Closed-form bounds for a C₂₂H₁₆ hydrocarbon with four hexagons in the Hubbard model

The molecule is C₂₂H₁₆, with the SMILES C=Cc1cc(-c2ccccc2)cc2c1ccc1ccccc12. Its 22 carbons, numbered in that order, have one π orbital each, and the 25 bonds are 1–2–…–11, 12–13–…–22, 3–14, 5–12, 6–11, 13–22 and 17–22. The Hamiltonian is H = −t Σ hᵢⱼ + U Σ nᵢ↑nᵢ↓, where hᵢⱼ = Σσ (c†ᵢσ cⱼσ + h.c.) hops along a bond. Here t = 1 and U = 12, so energies are in units of t.

We bracket E₀, the lowest energy of this finite lattice model with 22 π electrons, from the bond graph and its spectrum. Working figures are rounded, while bounds come from interval arithmetic.

Bounds are rounded outwards (lower ones down, upper ones up), and working figures to the nearest. Gaps and percentages come from the printed bounds, and a percentage after “at least” is rounded down.

The graph is bipartite, with the 11 atoms 1, 3, 5, 7, 9, 11, 13, 15, 17, 19 and 21 on one sublattice and 11 on the other, so by Lieb's theorem the ground state has spin 0. Its adjacency matrix A has no zero eigenvalues, and the eigenvalues are ±x, where y = x² solves y¹¹ − 25y¹⁰ + 265y⁹ − … − 100 = 0. So x = 2.49650, 2.19887, 1.98284, 1.57891, 1.49869, 1.33628, 1 (twice), 0.87686, 0.69070 and 0.47972. Dropping the repulsion gives E₀ ≥ −2Σx ≥ −30.279.

At half filling the repulsion equals 6Σ(nᵢ − 1)². Give each atom all of its repulsion and half of each hop. Its d neighbours act as one orbital with hopping √d/2, so that star's lowest energy is 3 − √(9 + d). With one of degree 1, 14 of degree 2 and seven of degree 3, E₀ ≥ −0.1623 − 14×0.3167 − 7×0.4642 = −7.8455.

Langer and Mattis's bound splits H − 66 by spin, into two copies of Tσ + 3Σsᵢ(nᵢσ − ½), where Tσ is one spin's hopping and sᵢ = 2nᵢ,−σ − 1 = ±1 is conserved. With s the diagonal matrix of those signs, each is at least −½tr√(A² + 9 − 3(As + sA)). Changing sign on one sublattice reverses only the last term, so by concavity it can be dropped:
E₀ ≥ 66 − tr√(A² + 9) ≈ 66 − 2(3.9029 + 3.7195 + 3.5961 + 3.3901 + 3.3535 + 3.2842 + 2×3.1623 + 3.1255 + 3.0785 + 3.0381) = −7.6260, and the certified bound is E₀ ≥ −7.626.

For upper bounds, let the two spins fill the negative levels of −A with opposite staggered potentials ±Δ. At Δ = 5.8, with ω = √(x² + Δ²), each eigenvalue ±x contributes −x²/ω to the hopping energy and Δ/ω to the total staggered moment.

x | eigenvalues | ω | x²/ω | Δ/ω
2.49650 | 2 | 6.31447 | 0.98702 | 0.91853
2.19887 | 2 | 6.20282 | 0.77949 | 0.93506
1.98284 | 2 | 6.12957 | 0.64142 | 0.94623
1.57891 | 2 | 6.01107 | 0.41473 | 0.96489
1.49869 | 2 | 5.99050 | 0.37494 | 0.96820
1.33628 | 2 | 5.95194 | 0.30001 | 0.97447
1.00000 | 4 | 5.88558 | 0.16991 | 0.98546
0.87686 | 2 | 5.86591 | 0.13108 | 0.98876
0.69070 | 2 | 5.84098 | 0.08168 | 0.99298
0.47972 | 2 | 5.81981 | 0.03954 | 0.99660

The hopping energy is −8.17946, and the moment per atom is m = 0.968785. Each atom's double occupancy is (1 − mᵢ²)/4, and uneven moments only lower the total, so this spin-density wave's repulsion is at most 66(1 − m²) ≈ 4.05607, and E₀ ≤ −4.123. A self-consistent unrestricted determinant reaches −4.126, with |n↑ − n↓| = 0.99 (1), 0.97 (2, 4, 7, 8, 9, 10, 11, 12, 15, 16, 18, 19, 20, 21) and 0.96 (3, 5, 6, 13, 14, 17, 22) on the atoms in brackets.

A product of singlets puts the six-electron ground state on the hexagons {3, 4, 5, 12, 13, 14}, {6, 7, 8, 9, 10, 11} and {17, 18, 19, 20, 21, 22} (at most −1.3998 each) and the two-electron one on 1–2 and 15–16 (6 − √40 = −0.3246 each). The other five bonds average to zero, so E₀ ≤ −4.848.

With the product of singlets, −7.626 ≤ E₀ ≤ −4.848, a gap of 57% of that state's binding energy from separate atoms. A matrix-product state of bond dimension 200 reaches −5.459, so at least 21% of that gap is on the upper side. Redoing the closed-form constructions at other U, with Δ retuned (to 0, the free determinant, for U ≤ 2), gives:

U | E₀ ≥ | ≤ spin-density wave | ≤ product of singlets | gap to the best of these
0.5 | −27.686 | −27.528 | −25.356 | 0.57%
1 | −25.394 | −24.778 | −22.926 | 2.5%
2 | −21.600 | −19.278 | −18.700 | 12%
4 | −16.297 | −11.499 | −12.662 | 29%
8 | −10.538 | −6.107 | −7.088 | 49%
16 | −5.925 | −3.106 | −3.673 | 61%